Four protons and five neutrons in the 0f7/2 shell with a repulsion in J = 7 pairs alone: bounds on the lowest I = 25/2, T = 1/2 level

Four protons and five neutrons occupy one j = 7/2 orbit, a finite basis of 16 states. In MeV,
H = n₇,
where n_J counts the pairs of angular momentum J = 0, …, 7 (isospin 1 for even J, 0 for odd). The lowest level thus has as few J = 7 pairs as its quantum numbers permit. Bound E, the lowest of the four levels with total spin I = 25/2 and isospin T = 1/2.

Bounds are rounded outwards (lower ones down, upper ones up). Gaps and percentages come from the printed numbers.

⟨H⟩ depends only on the mean n_J ≥ 0, so minimizing it under any conditions that every state obeys bounds E from below. There are 9·8/2 = 36 pairs, so E ≥ 36·0 = 0. Written as a sum over pairs, T² fixes Y = n₀ + n₂ + n₄ + n₆ at T(T + 1)/2 + 3·9·7/8 = 24. Likewise I² fixes X = 2 n₁ + 6 n₂ + 12 n₃ + 20 n₄ + 30 n₅ + 42 n₆ + 56 n₇ at I(I + 1) + 9·7·j(j + 1) = 675/4 + 3969/4 = 1161. These sum rules still give 0.00, at n₄ = 207/22, n₅ = 12 and n₆ = 321/22.

The square of the rank-k multipole operator (k = 2, …, 7) can't be negative. Recoupled into pairs, it is G_k = 9 + 2 Σ R_k(J) n_J ≥ 0, with R_k(J) = −8(−1)^J{7/2 7/2 J; 7/2 7/2 k} (a 6j symbol). The isovector one (k ≥ 1) is G′_k = 27 + 2 (Σ_(J even) − 3 Σ_(J odd)) R_k(J) n_J ≥ 0. The seven holes form pairs too. In a channel of w = 2J + 1 (singlet) or 3(2J + 1) (triplet) states, reordering the operators counts h_J = n_J + w(1 − 2·9/16) ≥ 0 of them, so n₀ ≥ 3/8, n₁ ≥ 3/8, n₂ ≥ 15/8, n₃ ≥ 7/8, n₄ ≥ 27/8, n₅ ≥ 11/8, n₆ ≥ 39/8 and n₇ ≥ 15/8. The SO(5) quasi-spin Casimir gives n₀ = [(9 − v)(13 − v)/4 + t(t + 1) − 3/4]/8 at seniority v and reduced isospin t. State counting allows (v, t) = (5, 1/2) and (7, 1/2), with n₀ = 1 and 3/8, so n₀ ≤ 1.

Of these 22 inequalities the minimum violates eight. Each step imposes the violated one that raises the bound most. Only the closest runners-up are named, and bounds come from the unrounded minima.
1. Imposing n₇ ≥ 15/8 gives E ≥ 1.87, at n₄ = 93/8, n₅ = 81/8, n₆ = 99/8 and n₇ = 15/8. In its place, n₀ ≥ 3/8 would give no gain, n₁ ≥ 3/8 would give no gain and n₂ ≥ 15/8 would give no gain.
2. Imposing n₀ ≥ 3/8 gains nothing, but moves the minimum to n₀ = 3/8, n₄ = 120/11, n₅ = 81/8, n₆ ≈ 12.72 and n₇ = 15/8.
3. Imposing n₁ ≥ 3/8 gains nothing, but moves the minimum to n₀ = 3/8, n₁ = 3/8, n₄ = 459/44, n₅ = 39/4, n₆ ≈ 13.19 and n₇ = 15/8.
4. Imposing n₂ ≥ 15/8 gains nothing, but moves the minimum to n₀ = 3/8, n₁ = 3/8, n₂ = 15/8, n₄ = 81/11, n₅ = 39/4, n₆ = 633/44 and n₇ = 15/8.
5. G₃ = 9 − (462 n₀ + 286 n₁ + 22 n₂ − 186 n₃ − 202 n₄ + 6 n₅ + 238 n₆ − 98 n₇)/231 is −18/77 there. Imposing G₃ ≥ 0 gives E ≥ 1.96, at n₀ = 3/8, n₁ = 3/8, n₂ = 15/8, n₄ = 657/88, n₅ ≈ 9.66, n₆ ≈ 14.28 and n₇ = 51/26. In its place, n₃ ≥ 7/8 would give no gain.
6. G₂ = 9 + (210 n₀ + 170 n₁ + 98 n₂ + 10 n₃ − 70 n₄ − 110 n₅ − 70 n₆ + 98 n₇)/105 is −10.7 there. Imposing G₂ ≥ 0 gives E ≥ 3.67, at n₀ = 3/8, n₁ = 3/8, n₂ = 15/8, n₃ = 51/8, n₄ ≈ 4.28, n₅ ≈ 1.57, n₆ ≈ 17.47 and n₇ ≈ 3.68. In its place, G′₄ (which was −8.9) would give 2.39.
7. G₄ = 9 + (1386 n₀ + 506 n₁ − 462 n₂ − 606 n₃ + 154 n₄ + 618 n₅ − 462 n₆ + 98 n₇)/693 is −5.58 there. Imposing G₄ ≥ 0 gives E ≥ 4.07, at n₀ ≈ 0.9226, n₁ = 3/8, n₂ = 15/8, n₃ ≈ 4.400, n₄ ≈ 5.324, n₅ ≈ 3.145, n₆ ≈ 15.879 and n₇ ≈ 4.080. In its place, G′₃ (which was −6.8) would give 3.90.
8. G′₃ = 27 − (462 n₀ − 858 n₁ + 22 n₂ + 558 n₃ − 202 n₄ − 18 n₅ + 238 n₆ + 294 n₇)/231 is −0.912 there. Imposing G′₃ ≥ 0 gains nothing, but moves the minimum to n₀ ≈ 0.841, n₁ ≈ 0.498, n₂ = 15/8, n₃ ≈ 4.30, n₄ ≈ 5.40, n₅ ≈ 3.12, n₆ ≈ 15.88 and n₇ ≈ 4.08.
Now all 22 hold, and n₇ ≥ 15/8, n₀ ≥ 3/8 and n₁ ≥ 3/8 are no longer tight. The linear program's multipliers give a certificate, in which no term after the first is negative in this sector. Using Σ n_J = 36,
H = 9335/2288 + (7/143) h₂ + (35/208) G₃ + (55/208) G₂ + (15/208) G₄ − (25/858) (Y − 24) + (5/286) (X − 1161) ≥ 9335/2288.
Leaving out one group at a time, the linear program falls to 2.39 without the even-rank G_k, to 2.66 without the odd-rank G_k and to 4.01 without the hole pairs, and can spare seniority or the G′_k.

Trial states in this sector bound E from above. One of greatest G₂, with n_J ≈ 0.85, 0.91, 3.34, 1.89, 6.80, 3.11, 13.01, 6.08, gives E ≤ 6.09. The best I = 25/2, T = 1/2 vector in 10 determinants (10 ms), with n_J ≈ 0.48, 0.96, 2.81, 2.25, 6.88, 3.66, 13.82, 5.13, gives E ≤ 5.13. The best vector's excess of 1.06 MeV over 4.07 comes from the certificate's terms (multiplier times value in the unrounded state), led by (55/208)·1.51 for G₂ (38%), (35/208)·2.24 for G₃ (36%), (15/208)·3.13 for G₄ (21%) and (7/143)·0.936 for h₂ (4%). The other 1% is rounding.

For O of the form a†a†a† (T1) or a†a†a (T2), the three-body terms of O†O + OO† ≥ 0 cancel, which leaves 37 matrix conditions on the n_J, of size ≤ 8. Another minimum of the linear program violates 15, above all T2 at rank 1/2 and isospin 1/2. That one implies −71 n₀ − 9 n₁ − 11 n₂ + 24 n₃ + 124 n₄ + 38 n₅ − 80 n₆ + 35 n₇ ≥ 0, where step 8 has −321, and this cut alone gives 4.40. With all 37, a minimum (uncertified) has n_J ≈ 0.38, 1.15, 2.66, 2.26, 6.90, 3.61, 14.07, 4.97.
conditions | E ≥ | gap | time
sum rules | 0.00 | 513% | <1 ms
linear program | 4.07 | 106% | 4 ms
+ T1 | 4.40 | 73% | 30 ms
+ T2 | 4.97 | 16% | 70 ms
Gaps to the upper bound are shares of the 1 MeV spread of the pair energies. So 4.97 ≤ E ≤ 5.13 MeV, with the lower bound from the T2 row, whose own certificate isn't printed.

Nearby spins have these numbers of levels, two lower bounds and upper bound.
I | levels | linear program | + T1, T2 | E ≤
17/2 | 14 | 2.54 | 3.27 | 4.03
19/2 | 12 | 2.87 | 3.63 | 4.16
21/2 | 8 | 3.24 | 4.04 | 4.74
23/2 | 6 | 3.64 | 4.48 | 4.71
25/2 | 4 | 4.07 | 4.97 | 5.13
27/2 | 2 | 4.55 | 5.49 | 5.95
29/2 | 1 | 5.05 | 6.05 | 6.20
31/2 | 1 | 5.60 | 6.65 | 6.84
A further trial vector, of unrestricted spin, puts the lowest T = 1/2 level at or below 1.88. Run on all 16 possible spins, listed or not, the linear program leaves I ≤ 11/2 for it, the least bound among the rest being 1.98 at I = 13/2. Adding T1 and T2 leaves I = 1/2 or 3/2, the least bound among the rest being 1.93 at I = 5/2.